Barta bounds for the 2pπ level of OB¹²⁺ at R = 0.5

An electron in ℝ³ has H = −½Δ − 8/r_A − 5/r_B in atomic units, with A and B fixed 0.5 apart. With ξ = (r_A+r_B)/0.5 and η = (r_B−r_A)/0.5, 2pπ is ρe^(iφ)f(ξ)g(η), in cylindrical ρ and φ, where f has no node and g has no node. We enclose its energy E without any integral.

Bounds are rounded outwards (lower ones down, upper ones up). Gaps come from the printed bounds.

The atomic ψ = ρe^(iφ)exp(−4r_A) has Hψ/ψ = −8 − 5/r_B, which has no floor. With both cusps, ρe^(iφ)exp(−4r_A − (5/2)r_B) has Hψ/ψ = −89/8 − 10cos θ, where AB subtends θ at the electron, so −169/8 ≤ E ≤ −9/8.

For E = −8p², 2r_Ar_B(H−E) acts on fg as the sum of
X = −(ξ²−1)∂² − 4ξ∂ + p²(ξ²−1) − 6.5ξ and Y = −(1−η²)∂² + 4η∂ + p²(1−η²) − 1.5η.
X's lowest eigenvalue α and Y's lowest β grow with p and cancel at 2pπ, so α + β ≥ 0 at some p proves E ≥ −8p². By Barta's inequality they lie within the ranges of Xf/f and Yg/g for positive trial functions.

From below, take p = 1.432, t = (ξ−1)/(ξ+1) in [0,1), and f = (ξ+1)^(0.27) e^(−1.432ξ)h(t). Then Xf/f has the term (2.864×2.27 − 6.5)ξ ≥ 0.00128, and the rest is −1.3133 − 0.3429t − [t(1−t)²h″ + (2 − 7.188t − 0.54t²)h′]/h. Put h = exp(∫v dt) with v = 0.05. That makes the rest
−1.4133 + 0.014t + 0.032t² − 0.0025t³,
which runs from −1.4133 at t = 0 to −1.3698 at 1. Adding the ξ term's 0.00128, α ≥ −1.412.
Put g = exp(∫v dη) with v = 0.42 + 0.4η. Then Yg/g = 2.0506 − 1.5η − 2.0506η² − (1−η²)(0.5764 + 0.336η + 0.16η²) + 4η(0.42 + 0.4η)
= 1.4742 − 0.156η − 0.0342η² + 0.336η³ + 0.16η⁴,
whose turning and end values are 1.4200 at η = −1, 1.5138 at −0.41, 1.4318 at 0.38 and 1.7800 at 1. So β ≥ 1.420, α + β ≥ 0.008, and E ≥ −8(1.432)² ≥ −16.41. Here and below, coefficients are shown rounded, but each step and value uses the exact ones.

From above, take p = 1.415, and f = (ξ+1)^(0.29) e^(−1.415ξ)h(t). Then Xf/f has the term (2.83×2.29 − 6.5)ξ ≤ −0.0193, and the rest is −1.4007 − 0.3741t − [t(1−t)²h″ + (2 − 7.08t − 0.58t²)h′]/h. Put h = exp(∫v dt) with v = 0.05. That makes the rest
−1.5007 − 0.0226t + 0.034t² − 0.0025t³,
whose turning and end values are −1.5007 at t = 0, −1.5046 at 0.35 and −1.4918 at 1. Adding the ξ term's −0.0193, α ≤ −1.511.
Put g = exp(∫v dη) with v = 0.44 + 0.31η. Then Yg/g = 2.0022 − 1.5η − 2.0022η² − (1−η²)(0.5036 + 0.2728η + 0.0961η²) + 4η(0.44 + 0.31η)
= 1.4986 − 0.0128η − 0.3547η² + 0.2728η³ + 0.0961η⁴,
whose turning and end values are 0.9800 at η = −1, 1.4987 at −0.02, 1.4322 at 0.68 and 1.5000 at 1. So β ≤ 1.500, α + β ≤ −0.011, and E ≤ −8(1.415)² ≤ −16.01.

At p = 1.432, α's floor −1.412 becomes −1.66 without the coefficient 0.05. At p = 1.432, β's floor 1.420 becomes 0.10 without the coefficient 0.42 and −0.18 without the coefficient 0.4. Without (ξ+1)^(0.27), Xf/f would fall like −0.772ξ and give no bound.

Tuning p and the polynomials in the two exponents, of the listed degrees in t and η, gives these bounds on E. It starts from a fit to the finite-difference results below. The slack is how far the floors lie under α and β at the true p.
degrees | lower | upper | gap/(−E) | slack under α, β | time
0, 0 | −28.0 | −14.1 | 86% | 0.3, 3 | 4 ms
0, 1 | −21.2 | −15.2 | 37% | 0.3, 1 | 40 ms
1, 2 | −16.35 | −16.09 | 1.6% | 0.0005, 0.05 | 80 ms
1, 3 | −16.236 | −16.195 | 0.25% | 0.0005, 0.003 | 80 ms
2, 4 | −16.2307 | −16.2227 | 0.049% | 1×10⁻⁵, 0.002 | 90 ms
3, 6 | −16.22697 | −16.22675 | 0.0014% | <10⁻⁶, 5×10⁻⁵ | 0.1 s
4, 8 | −16.2268544 | −16.2268502 | 2.6×10⁻⁵% | <10⁻⁶, <10⁻⁶ | 80 ms

Finite differences, uncertified, give E ≈ −16.2269 and α = −β ≈ −1.466. At degree 2, the best Yg/g touches its floor at −1.00 (weight 0.13) and 0.39 (weight 0.87), the weights being the Lagrange multipliers of the search for the highest floor. As a distribution these have ⟨η⟩ = 0.21 and ⟨η²⟩ = 0.26, against the true 0.18 and 0.23.